Bounds on the spin states of a linear trimer of face-sharing t₂g ions with three electrons

The cluster has nine orbitals and three electrons, with model parameters in eV:
- ions A, B and C: orbitals a, e and e′ at ε = 0, with a raised by 0.3; U = 1.5, J = 0.3
Each atom has Σ εᵢnᵢ + U Σ nᵢ↑nᵢ↓, plus Kanamori's (U − 5J/2)nᵢnⱼ − 2J Sᵢ·Sⱼ + J(c†ᵢ↑c†ᵢ↓cⱼ↓cⱼ↑ + h.c.) for each pair of its orbitals. The hopping −t Σσ (c†ᵢσ cⱼσ + h.c.) has t = 0.2 for A(a)–B(a) and B(a)–C(a); t = −0.05 for A(e)–B(e), A(e′)–B(e′), B(e)–C(e) and B(e′)–C(e′).

E(S) is this finite model's lowest energy with total spin S. Which spin is lowest, and how much of the Hilbert space does a proof need?

Bounds are rounded outwards (lower ones down, upper ones up). Unless stated otherwise, differences and percentages come from the printed numbers.

Write n(s) for an atom with n electrons and spin s. The atomic multiplets used below are
- A, B and C: 0(0) at 0; 1(1/2) at 0 and 0.3; 2(1) at 0.6 and 0.9; 2(0) at 1.2, 1.5 and 2.4

Sort the states of spin S into classes by the multiplet on each atom, merging classes that differ by a symmetry of the bond pattern. If a state's parts have lengths xₖ, then ⟨H⟩ ≥ Σ fₖxₖ² − 2Σ τₖₗxₖxₗ, where fₖ is class k's atomic energy and τₖₗ, for l < k, is the norm of the hopping between two classes. So this comparison matrix's lowest eigenvalue bounds E(S) from below. H also conserves the parity of the electron count in each of {A(a), B(a), C(a)}, {A(e), B(e), C(e)} and {A(e′), B(e′), C(e′)}, so each parity sector can have its own matrix, and E(S) is at least the least of their bounds. Numerically a lowest state lies in (even, even, odd) for S = 1/2 and 3/2. There the matrix has 25 classes for S = 1/2 and nine classes for S = 3/2, of which the table lists the main ones.

class | A B C | f | τ to earlier rows, S = 1/2 | τ to earlier rows, S = 3/2 | x² at the bound, S = 1/2 | true weight
1 | 1(1/2) 1(1/2) 1(1/2) | 0 | – | – | 0.951 | 0.965
2 | 1(1/2) 2(1) 0(0) | 0.6 | 0.0791 to 1 | 0.0866 to 1 | 0.016 | 0.015
3 | 1(1/2) 1(1/2) 1(1/2) | 0.6 | – | – | 0.002 | 0.00002
4 | 2(1) 0(0) 1(1/2) | 0.6 | 0.0791 to 1 | 0.0866 to 1 | 0.015 | 0.015
5 | 2(1) 1(1/2) 0(0) | 0.6 | 0.0250 to 2, 0.0500 to 4 | 0.0500 to 2, 0.0500 to 4 | 0.0006 | 0.0004
6 | 1(1/2) 2(0) 0(0) | 1.2 | 0.0866 to 1, 0.0612 to 5 | no such state | 0.005 | 0.002
7 | 2(0) 0(0) 1(1/2) | 1.2 | 0.0866 to 1 | no such state | 0.005 | 0.002
8 | 2(0) 1(1/2) 0(0) | 1.2 | 0.0612 to 2, 0.0500 to 6, 0.0500 to 7 | no such state | 0.0002 | 0.00007
9 | 2(1) 0(0) 1(1/2) | 1.2 | 0.200 to 3 | 0.200 to 3 | 0.00009 | <10⁻⁵
10 | 2(1) 1(1/2) 0(0) | 1.2 | 0.200 to 9 | 0.200 to 9 | 0.0001 | <10⁻⁵
11 | 1(1/2) 2(0) 0(0) | 1.5 | 0.0645 to 1, 0.163 to 3, 0.0354 to 5, 0.0289 to 8, 0.141 to 10 | no such state | 0.002 | 0.0004
12 | 2(0) 0(0) 1(1/2) | 1.5 | 0.0645 to 1, 0.163 to 3 | no such state | 0.002 | 0.0003
13 | 1(1/2) 2(0) 0(0) | 2.4 | 0.0456 to 1, 0.231 to 3, 0.0250 to 5, 0.0204 to 8, 0.200 to 10 | no such state | 0.0006 | 0.00006
14 | 2(0) 0(0) 1(1/2) | 2.4 | 0.0456 to 1, 0.231 to 3 | no such state | 0.0005 | 0.00006
the rest | … | … | … | … | 0.0002 | 0.00004

With their entries unrounded, the whole matrices' lowest eigenvalues are at least −0.04076 and −0.02434. Next, keep all states below a cut in f. Alone they give an upper bound. Keeping their coupling to the rest, whose own block is replaced by floors from its comparison matrix, gives a lower bound. For S = 1/2 the cuts keep 96 and 222 of 240 states. The last row is a verified diagonalization, and the others took 0.5 s in all.

method | E(1/2) | E(3/2)
classes by charge alone | ≥ −0.32265 | ≥ −0.23434
classes by multiplet | ≥ −0.04323 | ≥ −0.02434
classes by multiplet and parity | ≥ −0.04076 | ≥ −0.02434
cut at 1 eV | [−0.02719, −0.02030] | [−0.02434, −0.02433]
cut at 3 eV | [−0.02486, −0.02485] | [−0.02434, −0.02433]
all states | [−0.024858, −0.024857] | [−0.024338, −0.024337]

For S = 1/2 the multiplet bound in the sector shown misses the last row's upper end by 0.015903 eV, or 64% of |E(1/2)|, which measures the gain from hopping. Making the true state's couplings between classes all negative accounts for 1% of the unrounded slack; that part is interference around loops of classes. The ground state is a doublet, and the quartet is 0.519 to 0.521 meV higher. Given its upper bound, the rows down to classes by multiplet already exclude the other spin shown.

With every hopping scaled, the bound by multiplet and parity and a numerical eigenvector give these brackets.

factor | E(1/2) | E(3/2) | width/|E(1/2)|
0.25 | [−0.00254, −0.00157] | [−0.00156, −0.00155] | –
0.5 | [−0.0102, −0.0062] | [−0.00621, −0.00620] | 65%
1.5 | [−0.096, −0.054] | [−0.05308, −0.05307] | 78%
2 | [−0.267, −0.106] | [−0.15087, −0.15086] | 152%